Which rows of the Q and G conditions a lower bound can do without

Example 1: ZnH₃⁻ with its Zn–H4 bond stretched to 2.10 Å (singlet), in 6-31G

ZnH₃⁻, trigonal planar at the metal, with its Zn–H4 bond stretched from 1.58 to 2.10 Å. Its nuclei are fixed at these points, in Å:
Zn 0 0 0.016
H2 0 1.368 0.806
H3 0 −1.368 0.806
H4 0 0 −2.084
We keep 16 electrons in 24 localized RHF/6-31G orbitals, and freeze 18 core electrons. Filled in Hartree–Fock: 1 = dxy(Zn), 2 = dxz(Zn), 3 = d(Zn), 4 = d′(Zn), 5 = dyz(Zn), 6 = σ(Zn–H2), 7 = σ(Zn–H3), 8 = σ(Zn–H4). Empty: 9 = px(Zn), 10 = σ*(Zn–H2), 11 = σ*(Zn–H3), 12 = σ*(Zn–H4). Outer (empty, and beyond the valence shells): 13–21 = s, px, py, pz, dxy, dyz, dz², dxz, dx²−y² on Zn; 22 = s on H2; 23 = s on H3; 24 = s on H4.

H is the Hamiltonian in these orbitals, defined by its integrals rounded to doubles, and E₀ is its lowest singlet energy, in this finite basis and not the continuum. Energies are in millihartree, measured from the Hartree–Fock energy, rounded to −1779.14560 hartree. Hartree–Fock means the solution that our iterations reach, which need not be the lowest. Bounds are proved, rounding errors included, and other numbers are only computed. The bounds are rounded outwards, and the windows between them come from the printed numbers, as do percentages. A solve can stop short of its optimum, usually by under 0.1 millihartree, so two solves of the same program can differ slightly.

A lower bound L comes from a semidefinite program that writes H − L as a sum of squares, plus terms that vanish at this electron number and spin. The P, Q and G conditions supply the squares O†O in which O is a sum of terms a_p a_q (P), of terms a†_p a†_q (Q), or of terms a†_p a_q and a constant (G). The T2′ condition supplies (C + u)†(C + u) + (C + v)(C + v)†, whose three-body parts cancel. Here C is a sum of cubic terms a†_p a_q a_r, and u and v are sums of single annihilators. We use the doublet part of T2′, in which C has spin ½ and is a sum of terms E_pq a_r, where E_pq = a†_p↑ a_q↑ + a†_p↓ a_q↓. The dual program minimizes the energy over one- and two-electron density matrices that give the vanishing terms a zero mean and no allowed square a negative one. No real state need have these relaxed density matrices. A square's mean is a quadratic form in its coefficients, so each condition says that this form's matrix has no negative eigenvalue. To write it, we normal-order the terms with respect to Hartree–Fock, and count distinct products of spin-orbital operators as orthonormal.

An upper bound comes from a trial state, for which we try two or more choices of orbitals and starting point, suggested by a rough solve with T2′, and keep the most promising. Apart from the bound, we compute the state's second-order perturbation correction, from a random sample of its terms if there are too many to sum.

A selected-CI trial state of about 1 million determinants in localized orbitals gives E₀ ≤ −229.1, and second-order perturbation theory would lower its energy by 0.76. P, Q and G give E₀ ≥ −272.9, so the window between the bounds is 43.8 wide.

We also impose T2′ on the 1728 index triples pqr with no outer index, and keep it throughout this search. Then E₀ ≥ −267.8, a window of 38.7.

Each of P, Q and G splits into blocks by the spin of O, with a row for each of its orthonormal two-operator terms. The table describes an optimal certificate, apart from its T2′ squares. A block's weight is the sum of its squared coefficients, its rank counts the orthogonal squares that weigh over 1 millihartree, and its slack is the mean of its squares in the trial state. A spin multiplet of squares counts once in the rank, and in full in the weight. With T2′, the ranks can depend on how many squares our solver starts with, and need not be what the optimum requires.
block | rows | rank | weight | slack
singlet P | 300 | 126 | 9600 | 3.6
triplet P | 276 | 98 | 33000 | 6.6
singlet Q | 300 | 19 | 2500 | 2.2
triplet Q | 276 | 10 | 2200 | 0.3
singlet G | 576 | 123 | 25000 | 17.7
triplet G | 576 | 82 | 12000 | 3.9

We now remove rows from Q and G, to make the program smaller. We sort the orbitals into classes: d = 1–5 (valence d); f = 6–8 (other filled); e = 9–24 (empty). The rows d†e of G are the terms a†_p a_q with p in d and q in e, the rows d†e† of Q are the terms a†_p a†_q, and ∗ is any orbital. Each round tries several removals, solves each roughly to find its loss, and keeps the one that loses least per row. We then solve that one accurately, so its bound can differ a little from what the loss suggests. Before solving, we find the rows' weight in the present certificate, and their deletion cost: the mean that the squares would have at the relaxed density matrices, where they now vanish, if we just deleted those terms.

A round's candidates are all such sets of rows, each within one block, that hold over 3.5% of the rows left in Q and G, counting as one any that would remove the same pairs of orbitals from the same block. If we have more than eight to choose from, we try the four with the lowest value of (deletion cost + 0.01 × weight + 0.3)/rows^1.5, and four others at random. We leave out of the tables any whose solve doesn't converge. We stop after 11 rounds, or sooner if our losses reach half the window of P, Q and G, or if a round has fewer than four removals to compare.

Round 1, with 1728 rows of Q and G. We try 8 of the 32 candidates.
removal | rows | weight | deletion cost
(a) d†e† from singlet Q | 80 | 19 | 0.14
(b) d†e† from triplet Q | 80 | 3.8 | 0.04
(c) f†∗† from triplet Q | 66 | 4.7 | 0.02
(d) e†∗† from triplet Q | 248 | 6.1 | 2.0
(e) e†∗ from singlet G | 384 | 4800 | 221
(f) ∗†f from singlet G | 72 | 700 | 58.1
(g) e†e from triplet G | 256 | 1800 | 2.0
(h) ∗†e from triplet G | 384 | 12000 | 28.1
Losses (here and below, from the unrounded bounds), smallest first: (b) 0.04, (c) 0.07, (a) 0.30, (d) 1.6, (g) 1.8, (h) 20.8, (f) 60.9, (e) 3250.
We remove (b), which leaves E₀ ≥ −267.9, a window of 38.8.

Round 2, with 1648 rows of Q and G. We try 8 of the 30 candidates.
removal | rows | weight | deletion cost
(a) d†e† from singlet Q | 80 | 19 | 0.14
(b) f†∗† from singlet Q | 69 | 390 | 7.0
(c) f†∗† from triplet Q | 66 | 4.5 | 0.02
(d) e†e† from triplet Q | 120 | 1.9 | 1.9
(e) e†∗† from triplet Q | 168 | 2.3 | 1.9
(f) ∗†∗† from triplet Q | 196 | 2100 | 0.00
(g) e†d from triplet G | 80 | 13 | 12.7
(h) ∗†∗ from triplet G | 576 | 12000 | 0.00
Losses, smallest first: (c) 0.06, (a) 0.30, (b) 1.3, (d) 1.5, (e) 1.5, (f) 2.4, (g) 11.7, (h) 20.9.
We remove (c), which leaves E₀ ≥ −268.0, a window of 38.9.

Round 3, with 1582 rows of Q and G. We try 8 of the 28 candidates.
removal | rows | weight | deletion cost
(a) d†e† from singlet Q | 80 | 18 | 0.14
(b) e†∗† from singlet Q | 264 | 46 | 13.1
(c) ∗†∗† from singlet Q | 300 | 2500 | 0.00
(d) e†e† from triplet Q | 120 | 1.8 | 1.8
(e) ∗†f from singlet G | 72 | 700 | 58.2
(f) e†d from triplet G | 80 | 13 | 12.7
(g) e†∗ from triplet G | 384 | 1800 | 26.0
(h) ∗†f from triplet G | 72 | 140 | 14.5
Losses, smallest first: (a) 0.30, (d) 1.5, (h) 4.5, (b) 6.3, (c) 7.5, (f) 11.7, (g) 20.2, (e) 61.1.
We remove (a), which leaves E₀ ≥ −268.2, a window of 39.1.

Round 4, with 1502 rows of Q and G. We try 8 of the 26 candidates.
removal | rows | weight | deletion cost
(a) e†∗† from singlet Q | 184 | 27 | 12.8
(b) ∗†∗† from singlet Q | 220 | 2300 | 0.00
(c) e†e† from triplet Q | 120 | 1.7 | 1.7
(d) e†d from singlet G | 80 | 160 | 163
(e) e†d from triplet G | 80 | 13 | 12.8
(f) e†e from triplet G | 256 | 1800 | 1.9
(g) e†∗ from triplet G | 384 | 1800 | 26.2
(h) ∗†∗ from triplet G | 576 | 13000 | 0.00
Losses, smallest first: (c) 1.4, (f) 1.8, (a) 6.0, (b) 7.2, (e) 12.0, (g) 20.8, (h) 21.6, (d) 1680.
We remove (f), which leaves E₀ ≥ −270.0, a window of 40.9.

Round 5, with 1246 rows of Q and G. We try 8 of the 30 candidates.
removal | rows | weight | deletion cost
(a) f†e† from singlet Q | 48 | 17 | 0.26
(b) e†e† from singlet Q | 136 | 13 | 12.7
(c) e†∗† from singlet Q | 184 | 30 | 13.4
(d) ∗†∗† from singlet Q | 220 | 2200 | 0.00
(e) e†e† from triplet Q | 120 | 1.7 | 1.7
(f) f†e from singlet G | 48 | 3800 | 29.3
(g) e†d from singlet G | 80 | 160 | 165
(h) e†f from triplet G | 48 | 12 | 11.8
Losses, smallest first: (a) 0.40, (e) 1.5, (h) 4.7, (b) 6.6, (c) 6.7, (d) 7.6, (f) 61.6, (g) 1740.
We remove (a), which leaves E₀ ≥ −270.4, a window of 41.3.

Round 6, with 1198 rows of Q and G. We try 8 of the 27 candidates.
removal | rows | weight | deletion cost
(a) e†e† from singlet Q | 136 | 12 | 11.9
(b) ∗†∗† from singlet Q | 172 | 2000 | 0.00
(c) e†e† from triplet Q | 120 | 1.7 | 1.7
(d) ∗†∗† from triplet Q | 130 | 1600 | 0.00
(e) d†∗ from singlet G | 120 | 17000 | 186
(f) ∗†d from singlet G | 120 | 2500 | 193
(g) ∗†d from triplet G | 120 | 50 | 13.7
(h) ∗†f from triplet G | 72 | 72 | 12.8
Losses, smallest first: (c) 1.5, (d) 2.3, (h) 5.1, (a) 6.2, (b) 7.2, (g) 16.9, (f) 1750, (e) 2260.
We remove (c), which leaves E₀ ≥ −271.9, a window of 42.8.

Round 7, with 1078 rows of Q and G. We try 8 of the 25 candidates.
removal | rows | weight | deletion cost
(a) e†e† from singlet Q | 136 | 13 | 12.5
(b) ∗†∗† from singlet Q | 172 | 2300 | 0.00
(c) e†f from singlet G | 48 | 31 | 29.8
(d) e†e from singlet G | 256 | 4000 | 28.0
(e) d†∗ from triplet G | 120 | 8100 | 13.6
(f) f†e from triplet G | 48 | 3000 | 11.6
(g) e†∗ from triplet G | 128 | 25 | 24.7
(h) ∗†d from triplet G | 120 | 51 | 13.5
Losses, smallest first: (f) 2.7, (a) 5.4, (b) 6.2, (h) 16.3, (e) 17.0, (g) 18.4, (c) 51.3, (d) 2600.
We remove (b), which leaves E₀ ≥ −278.1, a window of 49.0.

Round 8, with 906 rows of Q and G. We try 8 of the 23 candidates.
removal | rows | weight | deletion cost
(a) e†f from singlet G | 48 | 32 | 31.3
(b) e†e from singlet G | 256 | 4500 | 33.0
(c) ∗†∗ from singlet G | 576 | 27000 | 2.1
(d) d†e from triplet G | 80 | 11000 | 19.5
(e) f†∗ from triplet G | 72 | 3000 | 12.0
(f) e†∗ from triplet G | 128 | 32 | 31.5
(g) ∗†d from triplet G | 120 | 37 | 19.0
(h) ∗†e from triplet G | 128 | 14000 | 32.5
Losses, smallest first: (e) 3.6, (g) 27.4, (d) 28.6, (f) 29.8, (h) 30.4, (a) 50.6, (b) 2650, (c) 9360.
We remove (e), which leaves E₀ ≥ −281.6, a window of 52.5.

Round 9, with 834 rows of Q and G. We try 8 of the 20 candidates.
removal | rows | weight | deletion cost
(a) ∗†d from singlet G | 120 | 2600 | 200
(b) ∗†e from singlet G | 384 | 24000 | 240
(c) d†e from triplet G | 80 | 10000 | 19.4
(d) e†f from triplet G | 48 | 0.9 | 0.89
(e) e†∗ from triplet G | 128 | 19 | 19.0
(f) ∗†d from triplet G | 105 | 38 | 18.5
(g) ∗†f from triplet G | 63 | 4.3 | 0.90
(h) ∗†∗ from triplet G | 248 | 10000 | 0.00
Losses, smallest first: (d) 2.5, (g) 2.6, (f) 26.3, (e) 26.4, (c) 26.8, (h) 26.8, (a) 1850, (b) 7560.
We remove (g), which leaves E₀ ≥ −284.2, a window of 55.1.

Round 10, with 771 rows of Q and G. We try 8 of the 17 candidates.
removal | rows | weight | deletion cost
(a) e†d from singlet G | 80 | 170 | 172
(b) e†f from singlet G | 48 | 37 | 35.6
(c) e†e from singlet G | 256 | 4800 | 28.5
(d) ∗†e from singlet G | 384 | 25000 | 242
(e) ∗†∗ from singlet G | 576 | 28000 | 2.0
(f) e†d from triplet G | 80 | 18 | 17.7
(g) ∗†d from triplet G | 105 | 36 | 18.1
(h) ∗†∗ from triplet G | 185 | 10000 | 0.00
Losses, smallest first: (f) 23.9, (g) 23.9, (h) 24.2, (b) 60.4, (a) 1840, (c) 2670, (d) 7650, (e) 9640.
We remove (h), which leaves E₀ ≥ −308.4, a window of 79.3.

In all, removing 66% of the rows of Q and G has taken the window from 38.7 to 79.3.

Example 2: chloramine with its N–H3 and N–H4 bonds stretched to 1.60 Å, in 3-21G

The definitions and methods carry over from above, with every symbol now referring to this example.

Chloramine (ClH₂N, SMILES NCl), with its N–H3 and N–H4 bonds stretched from 1.02 to 1.60 Å. Its nuclei are fixed at these points, in Å:
N 1.1 0.149 0
Cl −0.643 0.014 0
H3 1.618 −0.636 1.294
H4 1.618 −0.636 −1.294
We keep 14 electrons in 20 localized RHF/3-21G orbitals, and freeze 12 core electrons. Filled in Hartree–Fock: 1 = sp(N), 2 = σ(N–Cl), 3 = σ(N–H3), 4 = σ(N–H4), 5 = s(Cl), 6 = pz(Cl), 7 = p(Cl). Empty: 8 = σ*(N–Cl), 9 = σ*(N–H3), 10 = σ*(N–H4). Outer (empty, and beyond the valence shells): 11–14 = s, px, py, pz on N; 15–18 = s, px, py, pz on Cl; 19 = s on H3; 20 = s on H4.

Energies are in millihartree, measured from the Hartree–Fock energy, rounded to −512.33425 hartree.

A selected-CI trial state of about 1 million determinants in localized orbitals gives E₀ ≤ −245.4, and second-order perturbation theory would lower its energy by 0.42. P, Q and G give E₀ ≥ −296.7, so the window between the bounds is 51.3 wide.

The table describes an optimal certificate.
block | rows | rank | weight | slack
singlet P | 210 | 85 | 9300 | 4.1
triplet P | 190 | 57 | 20000 | 4.6
singlet Q | 210 | 24 | 2300 | 5.8
triplet Q | 190 | 7 | 650 | 1.9
singlet G | 400 | 100 | 21000 | 25.2
triplet G | 400 | 61 | 9700 | 9.7

We now remove rows from Q and G, to make the program smaller. We sort the orbitals into classes: f = 1–7 (filled); e = 8–10 (empty valence); o = 11–20 (outer). The rows f†o of G are the terms a†_p a_q with p in f and q in o, the rows f†o† of Q are the terms a†_p a†_q, and ∗ is any orbital.

With P, Q and G alone, we pass over any candidate that has 30% or more of the weight that Q and G began with.

Round 1, with 1200 rows of Q and G. We try 8 of the 34 candidates.
removal | rows | weight | deletion cost
(a) f†o† from singlet Q | 70 | 42 | 0.71
(b) e†∗† from singlet Q | 57 | 250 | 25.2
(c) f†o† from triplet Q | 70 | 35 | 0.36
(d) o†o† from triplet Q | 45 | 0.0 | 0.03
(e) o†∗† from triplet Q | 145 | 35 | 0.48
(f) o†f from singlet G | 70 | 63 | 60.9
(g) o†∗ from singlet G | 200 | 2600 | 83.5
(h) o†o from triplet G | 100 | 1400 | 1.7
Losses (here and below, from the unrounded bounds), smallest first: (d) 0.02, (c) 0.36, (e) 0.48, (a) 1.7, (h) 2.5, (b) 27.2, (f) 344, (g) 705.
We remove (d), which leaves E₀ ≥ −296.7, a window of 51.3.

Round 2, with 1155 rows of Q and G. We try 8 of the 33 candidates.
removal | rows | weight | deletion cost
(a) f†o† from singlet Q | 70 | 42 | 0.70
(b) o†o† from singlet Q | 55 | 5.6 | 5.5
(c) f†o† from triplet Q | 70 | 34 | 0.35
(d) f†∗† from triplet Q | 112 | 630 | 0.17
(e) o†∗† from triplet Q | 100 | 34 | 0.45
(f) ∗†∗† from triplet Q | 145 | 630 | 0.00
(g) o†o from triplet G | 100 | 1400 | 1.8
(h) ∗†e from triplet G | 60 | 800 | 29.2
Losses, smallest first: (c) 0.36, (e) 0.45, (a) 1.7, (d) 1.7, (f) 1.7, (g) 2.5, (b) 5.0, (h) 12.0.
We remove (e), which leaves E₀ ≥ −297.2, a window of 51.8.

Round 3, with 1055 rows of Q and G. We try 8 of the 30 candidates.
removal | rows | weight | deletion cost
(a) f†o† from singlet Q | 70 | 42 | 0.72
(b) o†o† from singlet Q | 55 | 5.6 | 5.6
(c) o†∗† from singlet Q | 155 | 50 | 8.8
(d) ∗†∗† from singlet Q | 210 | 2300 | 0.00
(e) e†∗ from singlet G | 60 | 2500 | 178
(f) o†f from triplet G | 70 | 9.0 | 8.6
(g) o†∗ from triplet G | 200 | 1400 | 10.4
(h) ∗†f from triplet G | 140 | 1200 | 42.3
Losses, smallest first: (a) 1.8, (b) 5.0, (f) 5.0, (c) 8.2, (g) 13.1, (h) 23.9, (d) 30.8, (e) 849.
We remove (a), which leaves E₀ ≥ −298.9, a window of 53.5.

Round 4, with 985 rows of Q and G. We try 8 of the 29 candidates.
removal | rows | weight | deletion cost
(a) o†o† from singlet Q | 55 | 5.0 | 5.0
(b) o†∗† from singlet Q | 85 | 7.4 | 7.2
(c) ∗†∗† from singlet Q | 140 | 2000 | 0.00
(d) e†∗ from singlet G | 60 | 2500 | 180
(e) f†f from triplet G | 49 | 1200 | 5.5
(f) f†o from triplet G | 70 | 5000 | 11.6
(g) f†∗ from triplet G | 140 | 6900 | 40.3
(h) o†∗ from triplet G | 200 | 1500 | 11.0
Losses, smallest first: (a) 4.5, (b) 6.4, (f) 8.1, (e) 12.1, (h) 13.9, (g) 28.1, (c) 29.0, (d) 872.
We remove (h), which leaves E₀ ≥ −312.8, a window of 67.4.

Round 5, with 785 rows of Q and G. We try 8 of the 31 candidates.
removal | rows | weight | deletion cost
(a) f†f† from singlet Q | 28 | 2900 | 39.5
(b) ∗†∗† from singlet Q | 140 | 3100 | 0.00
(c) f†∗† from triplet Q | 42 | 500 | 0.04
(d) ∗†∗† from triplet Q | 45 | 500 | 0.00
(e) e†o from singlet G | 30 | 2300 | 7.0
(f) o†f from singlet G | 70 | 71 | 69.2
(g) f†∗ from triplet G | 140 | 4300 | 25.8
(h) ∗†∗ from triplet G | 200 | 5300 | 0.00
Losses, smallest first: (d) 1.5, (c) 1.5, (g) 19.4, (h) 20.2, (a) 35.2, (b) 35.2, (e) 47.7, (f) 383.
We remove (d), which leaves E₀ ≥ −314.3, a window of 68.9.

Round 6, with 740 rows of Q and G. We try 8 of the 29 candidates.
removal | rows | weight | deletion cost
(a) f†f† from singlet Q | 28 | 2800 | 42.9
(b) e†o† from singlet Q | 30 | 4.0 | 3.7
(c) o†∗† from singlet Q | 85 | 15 | 14.7
(d) ∗†∗† from singlet Q | 140 | 3200 | 0.00
(e) f†f from singlet G | 49 | 2500 | 65.0
(f) ∗†e from singlet G | 60 | 2500 | 151
(g) e†∗ from triplet G | 60 | 1100 | 25.6
(h) ∗†∗ from triplet G | 200 | 5600 | 0.00
Losses, smallest first: (b) 5.0, (c) 12.6, (g) 13.7, (h) 26.3, (a) 38.9, (d) 40.3, (f) 1130, (e) 3690.
We remove (h), which leaves E₀ ≥ −340.6, a window of 95.2.

In all, removing 55% of the rows of Q and G has taken the window from 51.3 to 95.2.

Example 3: chloramine with the three bonds at N each 40° out of plane, in 6-31G*

The definitions and methods carry over from above, with every symbol now referring to this example.

Chloramine (ClH₂N, SMILES NCl), with the three bonds at N each 40° out of plane. Its nuclei are fixed at these points, in Å:
N 0.926 0.69 0
Cl −0.527 −0.284 0
H3 1.236 −0.001 0.679
H4 1.236 −0.001 −0.679
We keep 14 electrons in 30 localized RHF/6-31G* orbitals, and freeze 12 core electrons. Filled in Hartree–Fock: 1 = sp(N), 2 = σ(N–Cl), 3 = σ(N–H3), 4 = σ(N–H4), 5 = s(Cl), 6 = p(Cl), 7 = pz(Cl). Empty: 8 = σ*(N–Cl), 9 = σ*(N–H3), 10 = σ*(N–H4). Outer (empty, and beyond the valence shells): 11–19 = s, px, py, pz, dxy, dyz, dz², dxz, dx²−y² on N; 20–28 = s, px, py, pz, dxy, dyz, dz², dxz, dx²−y² on Cl; 29 = s on H3; 30 = s on H4.

Energies are in millihartree, measured from the Hartree–Fock energy, rounded to −514.98983 hartree.

The T2′ condition supplies (C + u)†(C + u) + (C + v)(C + v)†, whose three-body parts cancel. Here C is a sum of cubic terms a†_p a_q a_r, and u and v are sums of single annihilators. We use the doublet part of T2′, in which C has spin ½ and is a sum of terms E_pq a_r, where E_pq = a†_p↑ a_q↑ + a†_p↓ a_q↓.

A selected-CI trial state of about 500,000 determinants in localized orbitals gives E₀ ≤ −323.7, and second-order perturbation theory would lower its energy by 7.3. P, Q and G give E₀ ≥ −432.0, so the window between the bounds is 108.3 wide.

We also impose T2′ on the 7000 index triples pqr with at most one outer index, and keep it throughout this search. Then E₀ ≥ −357.7, a window of 34.0.

The table describes an optimal certificate, apart from its T2′ squares. With T2′, the ranks can depend on how many squares our solver starts with, and need not be what the optimum requires.
block | rows | rank | weight | slack
singlet P | 465 | 223 | 18000 | 2.6
triplet P | 435 | 208 | 16000 | 1.0
singlet Q | 465 | 9 | 1400 | 0.9
triplet Q | 435 | 1 | 33 | 0.0
singlet G | 900 | 87 | 16000 | 11.7
triplet G | 900 | 29 | 2000 | 0.7

We now remove rows from Q and G, to make the program smaller. We sort the orbitals into classes: n = 1, 5–7 (filled, on one atom); f = 2–4 (other filled); e = 8–30 (empty). The rows n†e of G are the terms a†_p a_q with p in n and q in e, the rows n†e† of Q are the terms a†_p a†_q, and ∗ is any orbital.

Round 1, with 2700 rows of Q and G. We try 8 of the 20 candidates.
removal | rows | weight | deletion cost
(a) e†∗† from singlet Q | 437 | 30 | 16.8
(b) ∗†∗† from singlet Q | 465 | 1400 | 0.00
(c) e†e† from triplet Q | 253 | 0.0 | 0.04
(d) e†∗† from triplet Q | 414 | 0.1 | 0.04
(e) ∗†∗† from triplet Q | 435 | 33 | 0.00
(f) e†e from triplet G | 529 | 320 | 1.1
(g) e†∗ from triplet G | 690 | 320 | 3.1
(h) ∗†n from triplet G | 120 | 34 | 1.9
Losses (here and below, from the unrounded bounds), smallest first: (d) 0.04, (c) 0.04, (e) 0.08, (h) 0.33, (f) 0.37, (g) 0.37, (a) 3.5, (b) 3.5.
We remove (d), which leaves E₀ ≥ −357.7, a window of 34.0.

Round 2, with 2286 rows of Q and G. We try 8 of the 26 candidates.
removal | rows | weight | deletion cost
(a) n†e† from singlet Q | 92 | 4.6 | 0.10
(b) f†∗† from singlet Q | 87 | 780 | 7.1
(c) ∗†e from singlet G | 690 | 14000 | 160
(d) ∗†∗ from singlet G | 900 | 16000 | 0.13
(e) e†e from triplet G | 529 | 320 | 1.1
(f) e†∗ from triplet G | 690 | 320 | 3.1
(g) ∗†f from triplet G | 90 | 11 | 0.65
(h) ∗†∗ from triplet G | 900 | 2000 | 0.00
Losses, smallest first: (a) 0.11, (g) 0.15, (e) 0.37, (f) 0.37, (h) 0.38, (b) 1.6, (c) 223, (d) 223.
We remove (h), which leaves E₀ ≥ −358.1, a window of 34.4.

Round 3, with 1386 rows of Q and G. We try 8 of the 19 candidates.
removal | rows | weight | deletion cost
(a) n†e† from singlet Q | 92 | 5.2 | 0.11
(b) f†e† from singlet Q | 69 | 8.1 | 0.16
(c) f†∗† from singlet Q | 87 | 800 | 7.2
(d) e†e† from singlet Q | 276 | 17 | 17.0
(e) e†∗† from singlet Q | 437 | 31 | 17.2
(f) ∗†∗† from singlet Q | 465 | 1500 | 0.00
(g) f†e from singlet G | 69 | 4400 | 46.4
(h) ∗†∗ from singlet G | 900 | 16000 | 0.13
Losses, smallest first: (a) 0.12, (b) 0.23, (c) 1.7, (d) 3.7, (e) 3.7, (f) 3.7, (g) 41.6, (h) 333.
We remove (a), which leaves E₀ ≥ −358.2, a window of 34.5.

Round 4, with 1294 rows of Q and G. We try 8 of the 17 candidates.
removal | rows | weight | deletion cost
(a) f†e† from singlet Q | 69 | 7.8 | 0.15
(b) f†∗† from singlet Q | 87 | 780 | 7.0
(c) e†e† from singlet Q | 276 | 17 | 16.6
(d) e†∗† from singlet Q | 345 | 25 | 16.7
(e) ∗†∗† from singlet Q | 373 | 1400 | 0.00
(f) n†e from singlet G | 92 | 4700 | 44.1
(g) n†∗ from singlet G | 120 | 5900 | 74.8
(h) ∗†f from singlet G | 90 | 630 | 73.6
Losses, smallest first: (a) 0.24, (b) 1.7, (c) 3.6, (d) 3.6, (e) 3.6, (h) 44.9, (f) 46.4, (g) 102.
We remove (a), which leaves E₀ ≥ −358.4, a window of 34.7.

Round 5, with 1225 rows of Q and G. We try 8 of the 14 candidates.
removal | rows | weight | deletion cost
(a) e†e† from singlet Q | 276 | 16 | 16.0
(b) ∗†∗† from singlet Q | 304 | 1400 | 0.00
(c) e†n from singlet G | 92 | 59 | 58.4
(d) e†e from singlet G | 529 | 5500 | 47.6
(e) e†∗ from singlet G | 690 | 5600 | 168
(f) ∗†f from singlet G | 90 | 630 | 73.7
(g) ∗†e from singlet G | 690 | 15000 | 161
(h) ∗†∗ from singlet G | 900 | 17000 | 0.14
Losses, smallest first: (b) 3.4, (a) 3.4, (c) 39.8, (f) 45.1, (d) 304, (e) 305, (g) 337, (h) 337.
We remove (b), which leaves E₀ ≥ −361.8, a window of 38.1.

Round 6, with 921 rows of Q and G. We try 8 of the 12 candidates.
removal | rows | weight | deletion cost
(a) n†∗ from singlet G | 120 | 6600 | 78.1
(b) f†e from singlet G | 69 | 4800 | 45.7
(c) e†n from singlet G | 92 | 60 | 59.1
(d) e†e from singlet G | 529 | 5600 | 50.3
(e) e†∗ from singlet G | 690 | 5700 | 170
(f) ∗†n from singlet G | 120 | 1400 | 89.3
(g) ∗†e from singlet G | 690 | 16000 | 163
(h) ∗†∗ from singlet G | 900 | 18000 | 0.14
Losses, smallest first: (c) 40.5, (b) 41.6, (f) 94.3, (a) 104, (d) 300, (e) 302, (h) 333, (g) 333.
We remove (h), which leaves E₀ ≥ −695.0, a window of 371.3.

In all, removing 99% of the rows of Q and G has taken the window from 34.0 to 371.3.